An SU(N) antiferromagnet on a graph of six sites and ten bonds

Each site has one of N colours A, B, …, and Pᵢⱼ swaps two sites. Enclose the lowest eigenvalue E₀ of
  (a) H = P₁₂ + 2P₂₃ + 2P₂₄ + 2P₂₅ + P₃₄ + P₃₅ + 2P₃₆ + P₄₅ + 2P₄₆ + 2P₅₆, with N = 3
  (b) H = 4P₁₂ + 4P₂₃ + P₂₄ + 4P₂₅ + P₃₄ + 4P₃₅ + 4P₃₆ + P₄₅ + 4P₄₆ + 4P₅₆, with N = 3
  (c) H = P₁₂ + P₂₃ + P₂₄ + P₂₅ + P₃₄ + P₃₅ + P₃₆ + P₄₅ + P₄₆ + P₅₆, with N = 4

Bounds are rounded outwards (lower ones down, upper ones up). Percentages come from the rounded numbers as printed.

(a) Each swap is ±1, so E₀ ≥ −16. A group of sites is classified by Young diagrams of at most N rows, written by their row lengths. The sum of the swaps of a new site with the group equals the content of the new box, its column minus its row (Jucys and Murphy). Too few colours forbid the lowest contents. All the swaps within a group add up to the sum of its contents. The swaps of two new sites with a group add up to their two contents minus their own swap, which must be 1 if their boxes share a row and −1 if they share a column. Split H into the left sides of
  P₂₃ + P₂₄ + P₂₅ + P₃₆ + P₄₆ + P₅₆ ≥ −3: adding 2 and 6 to {3, 4, 5} gives at least 1 + 2 − 1 from (1, 1, 1), 0 − 2 − 1 from (2, 1), −1 + 0 − 1 from (3)
  P₁₂ + P₂₃ + P₂₄ + P₂₅ ≥ −2: site 2's box has content at least 1 − N = −2
  P₃₄ + P₃₅ + P₃₆ + P₄₅ + P₄₆ + P₅₆ ≥ −2: the narrowest diagram has contents 0, −1, −2, 1
The shared terms add up: 1 + 1 = 2 for P₂₃, P₂₄, P₂₅, P₃₆, P₄₆, P₅₆. So E₀ ≥ −7.

For an upper bound, take the antisymmetric states of colours ABC on sites 1, 2 and 3; ABC on sites 4, 5 and 6. A swap is −1 within a group, and between groups its mean is the chance that the two colours agree. So ⟨H⟩ = −1 + 2·(−1) + 2·(1/3) + 2·(1/3) + 1/3 + 1/3 + 2·(1/3) − 1 + 2·(−1) + 2·(−1) = −16/3 ≤ −5.3333.

Hence −7 ≤ E₀ ≤ −5.3333, a gap of 16% of the trial energy's depth below the spectrum's mean (at 16/3). Numerically (uncertified) E₀ ≈ −6.6458, so the upper bound has 79% of the slack.

(b) Each swap is ±1, so E₀ ≥ −31. Split H into the left sides of
  2(P₁₂ + P₂₃ + P₂₅) ≥ −4: site 2's box has content at least −2
  P₂₃ + P₂₄ + P₂₅ + P₃₆ + P₄₆ + P₅₆ ≥ −3: adding 2 and 6 to {3, 4, 5} gives at least 1 + 2 − 1 from (1, 1, 1), 0 − 2 − 1 from (2, 1), −1 + 0 − 1 from (3)
  P₃₄ + P₃₅ + P₄₆ + P₅₆ ≥ −2: adding 3 and 6 to {4, 5} gives at least 1 − 2 − 1 from (1, 1), −1 + 0 − 1 from (2)
  P₃₅ + P₃₆ + P₄₅ + P₄₆ ≥ −2: adding 3 and 4 to {5, 6} gives at least 1 − 2 − 1 from (1, 1), −1 + 0 − 1 from (2)
  P₂₃ + P₃₅ + P₃₆ ≥ −2: site 3's box has content at least −2
  P₂₅ + P₃₅ + P₅₆ ≥ −2: site 5's box has content at least −2
  P₃₆ + P₄₆ + P₅₆ ≥ −2: site 6's box has content at least −2
  2P₁₂ ≥ −2
Here 2 + 2 = 4 for P₁₂; 2 + 1 + 1 = 4 for P₂₃, P₂₅; 1 + 1 + 1 + 1 = 4 for P₃₆, P₄₆, P₅₆, P₃₅. So E₀ ≥ −19.

For an upper bound, take the antisymmetric states of colours ABC on sites 1, 2 and 4; ABC on sites 3, 5 and 6. So ⟨H⟩ = 4·(−1) + 4·(1/3) − 1 + 4·(1/3) + 1/3 + 4·(−1) + 4·(−1) + 1/3 + 4·(1/3) + 4·(−1) = −37/3 ≤ −12.3333.

Hence −19 ≤ E₀ ≤ −12.3333, a gap of 29% of the trial energy's depth below the spectrum's mean (at 31/3). Numerically E₀ ≈ −16.3487, so the upper bound has 60% of the slack.

(c) Each swap is ±1, so E₀ ≥ −10. Split H into the left sides of
  (1/2)(P₂₃ + P₃₄ + P₃₆ + P₂₅ + P₄₅ + P₅₆) ≥ −2: adding 3 and 5 to {2, 4, 6} gives at least 1 − 3 − 1 from (1, 1, 1), −2 − 3 + 1 from (2, 1), −1 + 0 − 1 from (3)
  (1/2)(P₂₃ + P₃₅ + P₃₆ + P₂₄ + P₄₅ + P₄₆) ≥ −2: adding 3 and 4 to {2, 5, 6} gives at least 1 − 3 − 1 from (1, 1, 1), −2 − 3 + 1 from (2, 1), −1 + 0 − 1 from (3)
  (1/2)(P₂₄ + P₃₄ + P₄₆ + P₂₅ + P₃₅ + P₅₆) ≥ −2: adding 4 and 5 to {2, 3, 6} gives at least 1 − 3 − 1 from (1, 1, 1), −2 − 3 + 1 from (2, 1), −1 + 0 − 1 from (3)
  P₁₂ ≥ −1
Here 1/2 + 1/2 = 1 for P₂₃, P₃₄, P₃₆, P₂₅, P₄₅, P₅₆, P₃₅, P₂₄, P₄₆. So E₀ ≥ −7.

For an upper bound, take the antisymmetric states of colours AB on sites 1 and 2; ABCD on sites 3, 4, 5 and 6. So ⟨H⟩ = −1 + 1/4 + 1/4 + 1/4 − 1 − 1 − 1 − 1 − 1 − 1 = −25/4 = −6.25.

Hence −7 ≤ E₀ ≤ −6.25, a gap of 8.6% of the trial energy's depth below the spectrum's mean (at 5/2). Numerically E₀ ≈ −6.6940, so the upper bound has 59% of the slack.